A two-dimensional one-electron molecule with light nuclei: a lower bound from the local energy, built term by term

Particles 1, 2 and 3 move in the xy plane with masses 40, 40 and 1 and charges 1, 1 and −1, and their centre of mass is at rest. The distances of 1 and 2 from 3 are a and b, and from each other u. Throughout, ∇² stands for Σ∇ᵢ²/mᵢ and ∇f·∇g for Σ∇ᵢf·∇ᵢg/mᵢ, summed over the moving particles. E is the ground-state energy. In units with ħ = 1, in which the Coulomb energy of unit charges at unit distance is 1,
  H = −∇²/2 + V, with V = −1/a − 1/b + 1/u.
A large variational calculation gives E ≈ −2.5176 (computed), and the continuum starts at −80/41. The task is to prove a lower bound without a basis set.

Use Hylleraas's coordinates s = a + b, t = a − b and u. Let p = ab, and let c = (a² + b² − u²)/(2ab) be the cosine of the angle at 3. So V = 1/u − s/p, and the configurations are |t| ≤ u ≤ s. The lowest state is unique and has no nodes, so it is a function of s, t and u that is even in t. With Δ = ∇²,
  |∇s|² = 41/20 + 2c, |∇t|² = 41/20 − 2c, |∇u|² = 1/20, ∇s·∇t = 0, ∇s·∇u = s(1 − c)/(40u), ∇t·∇u = t(1 + c)/(40u), Δs = 41s/(40p), Δt = −41t/(40p), Δu = 1/(20u).

The local energy of φ = exp(−S) is
  W = Hφ/φ = V + ΔS/2 − |∇S|²/2.
For any state ψ of this form, integration by parts gives ⟨ψ|H − W|ψ⟩ = ∫|∇ψ − ψ∇φ/φ|²/2 ≥ 0, so E ≥ inf W (Barta's inequality). Here S must be finite inside the region. It may have cusps, but no kink across a surface, which would add a delta function to W. W is concave in the coefficients of S, so optimizing them is a convex problem with one constraint for each configuration, and only a few constraints are active. Adding a multiple of f to S changes W at the rate Δf/2 − ∇S·∇f. It can raise the best bound by at most its coefficient times the sum of these rates, weighted by the active constraints' Lagrange multipliers. Limits are for ε → 0⁺. Where W diverges, the constraint is that its leading coefficient is not negative, and the rates are those of that coefficient. The rates use the printed coefficients. Multipliers and optimized values are only computed. The multipliers add up to 1, apart from those where W diverges, and negligible ones are left out. “Proved” means that W ≥ the bound, with its denominators cleared, was verified rigorously for all configurations by Bernstein subdivision. Proved bounds are rounded down, and the gaps and their percentages come from the bounds and E as printed.

Start with S = αs + βu, for which
  W = (β + 40)/(40u) − 41α²/40 − β²/40 − αβs(1 − c)/(40u) + (41α − 80)s/(80p) − α²c.
With β = 0 and α = 1.96, E ≥ −7.8 is proved, which leaves a gap of 5.3 to the computed E.
At the optimum, the active constraints are:
  (1) s = 2/ε, t = 1/ε, u = 1/ε (both far away, in line on the same side of 3): W → −81α²/40 − β²/40, multiplier 1
  (2) s = 1 + ε, t = 1, u = 1 (particle 2 at 3, in line on the same side of 3): εW → 41α/40 − 2, multiplier 7.7

Each new term comes from a scan of simple ones, with constants sized from the variational wave function. Every candidate in turn is added, with all the coefficients roughly optimized, and one is picked by how much of the gap it closes, with a penalty for a long Δf. The other candidates shown are sampled afterwards, favouring those that gain, but leaving out any that beat it or nearly tie. Pairs of the candidates shown are tried too, though some may be skipped. A pair is kept only if it looks clearly better than those tried that include the term picked and have no tiny coefficient. The search also tries dropping a term that it added earlier, or changing any constant in it. These tries are reported only when they are adopted.

Round 1. About 100 candidates are tried for a term γf, including these:
  f = t⁴/s³, Δf = 3t²(41 − 40c)/(5s³) + 3t⁴(41 + 40c)/(5s⁵) − 287t⁴/(40s³p).
  f = st²/(s² + t²), Δf = s(s⁶ − 126s⁴t² + 80s⁴u² − 83s²t⁴ − 320s²t²u² + 44t⁶ + 240t⁴u²)/(10(s² + t²)³(s² − t²)).
  f = ln(2 + a) + ln(2 + b), Δf = 41/(40a(2 + a)) − 41/(40(2 + a)²) + 41/(40b(2 + b)) − 41/(40(2 + b)²).
  f = ln(0.2 + a) + ln(0.2 + b), Δf = 41/(40a(0.2 + a)) − 41/(40(0.2 + a)²) + 41/(40b(0.2 + b)) − 41/(40(0.2 + b)²).
  f = t²/(s + u), Δf = (41 − 40c)/(10(s + u)) − 41t²/(20p(s + u)) − t²(3 + 2c)/(20u(s + u)²) − 41st²/(40p(s + u)²) + st²(1 − c)/(10u(s + u)³) + t²(21 + 20c)/(5(s + u)³).
With all the coefficients optimized again:
  f | rates at (1), (2) | weighted sum | best γ | bound
  t⁴/s³ | 1.5, −7.2 | −54 | −0.026 | −7.0
  st²/(s² + t²) | 0.95, −0.51 | −3.0 | −0.20 | −7.1
  ln(2 + a) + ln(2 + b) | 0, 0.51 | 3.9 | 6.2 | −5.3
  ln(0.2 + a) + ln(0.2 + b) | 0, 5.1 | 39 | 0.36 | −6.1
  t²/(s + u) | 0.88, −1.3 | −9.1 | −0.22 | −6.1
Keep ln(2 + a) + ln(2 + b), so that S = αs + βu + γ(ln(2 + a) + ln(2 + b)).
With γ = 6, β = 1 and α = −0.9, E ≥ −5.4 is proved, which leaves a gap of 2.9.
At the optimum, the active constraints are:
  (1) s = 0.73, t = 0.55, u = 0.55 (in line on the same side of 3): multiplier 0.96
  (2) s = 1/ε + 0.24, t = 1/ε, u = 1/ε + 0.24 (particle 1 far away, in line on opposite sides of 3): multiplier 0.04
Constraint (1) lies on u = t, where
  W = (β + 40)/(40t) + 41γ/(40(2 + 0.5s + 0.5t)(s + t)) − 41γ/(80(2 + 0.5s + 0.5t)²) + 41γ/(20(4 + s − t)(s − t)) − 41γ/(20(4 + s − t)²) + (41α − 80)s/(20(s² − t²)) − (β + 0.5γ/(2 + 0.5s + 0.5t) − γ/(4 + s − t))²/40 − 81(α + 0.5γ/(2 + 0.5s + 0.5t) + γ/(4 + s − t))²/40.

Round 2. About 90 candidates are tried for a term δf, including these:
  f = t²/(0.2 + u), Δf = (41 − 40c)/(10(0.2 + u)) − 41t²/(20p(0.2 + u)) − t²(3 + 2c)/(20u(0.2 + u)²) + t²/(10(0.2 + u)³).
  f = u²/(0.3 + s)², Δf = 1/(5(0.3 + s)²) + s(c − 1)/(5(0.3 + s)³) − 41su²/(20p(0.3 + s)³) + 3u²(41 + 40c)/(10(0.3 + s)⁴).
  f = t²/(1 + t²), Δf = (41 − 40c)/(10(1 + t²)) − 41t²/(20p(1 + t²)) + t²(40c − 41)/(2(1 + t²)²) + 41t⁴/(20p(1 + t²)²) + 2t⁴(41 − 40c)/(5(1 + t²)³).
  f = a²/(0.2 + a) + b²/(0.2 + b), Δf = 41/(10(0.2 + a)) − 41a/(8(0.2 + a)²) + 41a²/(20(0.2 + a)³) + 41/(10(0.2 + b)) − 41b/(8(0.2 + b)²) + 41b²/(20(0.2 + b)³).
  f = ln(1 + a²) + ln(1 + b²), Δf = 41/(10(1 + a²)) − 41a²/(10(1 + a²)²) + 41/(10(1 + b²)) − 41b²/(10(1 + b²)²).
  f = t²/u, Δf = −t²(1 + 2c)/(20u³) + (41 − 40c)/(10u) − 41t²/(20up).
With all the coefficients optimized again:
  f | rates at (1), (2) | weighted sum | best δ | bound
  t²/(0.2 + u) | −7.2, 3.0 | −6.8 | −0.36 | −3.99
  u²/(0.3 + s)² | 3.5, 0 | 3.4 | 0.30 | −4.56
  t²/(1 + t²) | −3.2, 0 | −3.1 | −0.64 | −3.95
  a²/(0.2 + a) + b²/(0.2 + b) | 0.52, 4.9 | 0.70 | 0.25 | −5.10
  ln(1 + a²) + ln(1 + b²) | −0.64, 1.3 | −0.56 | −0.82 | −5.13
  t²/u | −9.9, 3.0 | −9.4 | −0.20 | −3.79
Keep t²/u, so that S = αs + βu + γ(ln(2 + a) + ln(2 + b)) + δt²/u.
With δ = −0.2, γ = 4, β = 1 and α = −0.15, E ≥ −3.82 is proved, which leaves a gap of 1.3.
At the optimum, the active constraints are:
  (1) s = 1.05, t = 0.71, u = 0.71 (in line on the same side of 3): multiplier 0.88
  (2) s = 1/ε + 0.47, t = 1/ε, u = 1/ε + 0.47 (particle 1 far away, in line on opposite sides of 3): multiplier 0.12
  (3) s = ε, t = 0, u = ε (both at 3, in line on opposite sides of 3): εW → 41α/20 + β/40 + 41γ/40 + 81δ/20 − 3, multiplier 0.87
Constraint (2) lies on s = 1/ε + ℓ, t = 1/ε, u = 1/ε + ℓ for some ℓ, where
  W → (41α − 82δ − 80)/(40ℓ) + 41γ/(40ℓ(2 + 0.5ℓ)) − 41γ/(80(2 + 0.5ℓ)²) − (α + β − δ + 0.5γ/(2 + 0.5ℓ))²/40 − 81(2δ − 0.5γ/(2 + 0.5ℓ))²/40.

Round 3. About 90 candidates are tried for a term ηf, including these:
  f = t²u/s², Δf = t²(1 + 4c)/(20s²u) + u(41 − 40c)/(10s²) + 3t²u(41 + 40c)/(10s⁴) − 41t²u/(10s²p).
  f = t²/(5 + s²), Δf = (41 − 40c)/(10(5 + s²)) − 41t²/(20p(5 + s²)) − t²(41 + 40c)/(10(5 + s²)²) − 41s²t²/(20p(5 + s²)²) + 2s²t²(41 + 40c)/(5(5 + s²)³).
  f = u/(3 + s)², Δf = 1/(20u(3 + s)²) + s(c − 1)/(10u(3 + s)³) − 41su/(20p(3 + s)³) + 3u(41 + 40c)/(10(3 + s)⁴).
  f = a²/(0.5 + a) + b²/(0.5 + b), Δf = 41/(10(0.5 + a)) − 41a/(8(0.5 + a)²) + 41a²/(20(0.5 + a)³) + 41/(10(0.5 + b)) − 41b/(8(0.5 + b)²) + 41b²/(20(0.5 + b)³).
  f = ln(2 + s² + t²), Δf = (164 + s² + t² + 80u²)/(5(2 + s² + t²)²).
  f = u²/(1 + s)², Δf = 1/(5(1 + s)²) + s(c − 1)/(5(1 + s)³) − 41su²/(20p(1 + s)³) + 3u²(41 + 40c)/(10(1 + s)⁴).
  f = ln(0.5 + s²), Δf = (41 + 40c)/(10(0.5 + s²)) + 41s²/(20p(0.5 + s²)) − s²(41 + 40c)/(5(0.5 + s²)²).
With all the coefficients optimized again:
  f | rates at (1), (2), (3) | weighted sum | best η | bound
  t²u/s² | 2.9, 1.9, 4.1 | 6.3 | 0.087 | −3.37
  t²/(5 + s²) | −0.51, 0, 0 | −0.45 | −1.3 | −3.39
  u/(3 + s)² | 0.082, 0, 0.0028 | 0.075 | 15 | −3.01
  a²/(0.5 + a) + b²/(0.5 + b) | −1.1, 3.0, 0 | −0.61 | −0.29 | −3.64
  ln(2 + s² + t²) | −1.9, 0, 0 | −1.7 | −0.40 | −3.46
  u²/(1 + s)² | 0.63, 0, 0 | 0.55 | 1.3 | −3.22
  ln(0.5 + s²) | −4.0, 0, 0 | −3.5 | −0.16 | −3.42
Keep u/(3 + s)², so that S = αs + βu + γ(ln(2 + a) + ln(2 + b)) + δt²/u + ηu/(3 + s)².
With η = 15, δ = −0.24, γ = 2.7, β = −0.5 and α = 0.62, E ≥ −3.04 is proved, which leaves a gap of 0.52.
At the optimum, the active constraints are:
  (1) s = 1.13, t = 0.51, u = 0.58 (32° apart as seen from 3): multiplier 0.53
  (2) s = 0.53, t = 0, u = 0.34 (80° apart as seen from 3): multiplier 0.44
  (3) s = 0.18, t = 0, u = 0.18 (in line on opposite sides of 3): multiplier 0.03
  (4) s = 1.5 + ε, t = 1.5, u = 1.5 (particle 2 at 3, in line on the same side of 3): εW → 41α/40 + 41γ/80 − 41δ/20 − 41η/1215 − 2, multiplier 1.2
Constraint (3) lies on s = u, t = 0, where
  W = (82α + β + 162δ − 120)/(40u) + 41γ/(20u(2 + 0.5u)) − 41γ/(40(2 + 0.5u)²) + η/(40u(3 + u)²) − 21η/(5(3 + u)³) + 3ηu/(20(3 + u)⁴) − (α + β + γ/(2 + 0.5u) + η/(3 + u)² − 2ηu/(3 + u)³)²/40.

Round 4. About 90 candidates are tried for a term ζf, including these:
  f = t²/(2 + s + u), Δf = (41 − 40c)/(10(2 + s + u)) − 41t²/(20p(2 + s + u)) − t²(3 + 2c)/(20u(2 + s + u)²) − 41st²/(40p(2 + s + u)²) + st²(1 − c)/(10u(2 + s + u)³) + t²(21 + 20c)/(5(2 + s + u)³).
  f = st²/(5 + s² + t²).
  f = s², Δf = 41/10 + 41s²/(20p) + 4c. It makes ε²W → −81ζ²/10 at s = 1/ε + 1, t = 0, u = 1, so ζ = 0.
  f = t²/(1 + u), Δf = (41 − 40c)/(10(1 + u)) − 41t²/(20p(1 + u)) − t²(3 + 2c)/(20u(1 + u)²) + t²/(10(1 + u)³).
With all the coefficients optimized again:
  f | rates at (1), (2), (3), (4) | weighted sum | best ζ | bound
  t²/(2 + s + u) | −0.069, 0.59, 1.7, −0.71 | −0.58 | −0.40 | −2.92
  st²/(5 + s² + t²) | −0.23, 0.17, 0.14, −0.24 | −0.33 | −0.81 | −2.90
  t²/(1 + u) | −0.35, 1.3, 3.4, −1.2 | −0.95 | −0.28 | −2.87
Keep t²/(1 + u), so that S = αs + βu + γ(ln(2 + a) + ln(2 + b)) + δt²/u + ηu/(3 + s)² + ζt²/(1 + u).
With ζ = −0.27, η = 14, δ = −0.15, γ = 2.04, β = −0.5 and α = 0.83, E ≥ −2.88 is proved, which leaves a gap of 0.36.

So far, S = 0.83s − 0.5u + 2.04(ln(2 + a) + ln(2 + b)) − 0.15t²/u + 14u/(3 + s)² − 0.27t²/(1 + u)
gives E ≥ −2.88. The gap is 6.9% of the first one, and 64% of the binding energy. Optimized, all the terms give −2.87, and leaving out one that was added earlier would give:
  without ln(2 + a) + ln(2 + b): −5.8
  without t²/u: −3.39
  without u/(3 + s)²: −3.54

The search went further. Those steps are left out, as each gained little or was not proved, but they did lead to a better bound. The best one proved is E ≥ −2.84, which leaves a gap of 0.32, and comes from
  S = 0.766s + 1.4u + 2.2(ln(2 + a) + ln(2 + b)) − 0.175t²/u + 14u/(3 + s)² − 0.2t²/(1 + u) − 1.5 ln(0.2 + u).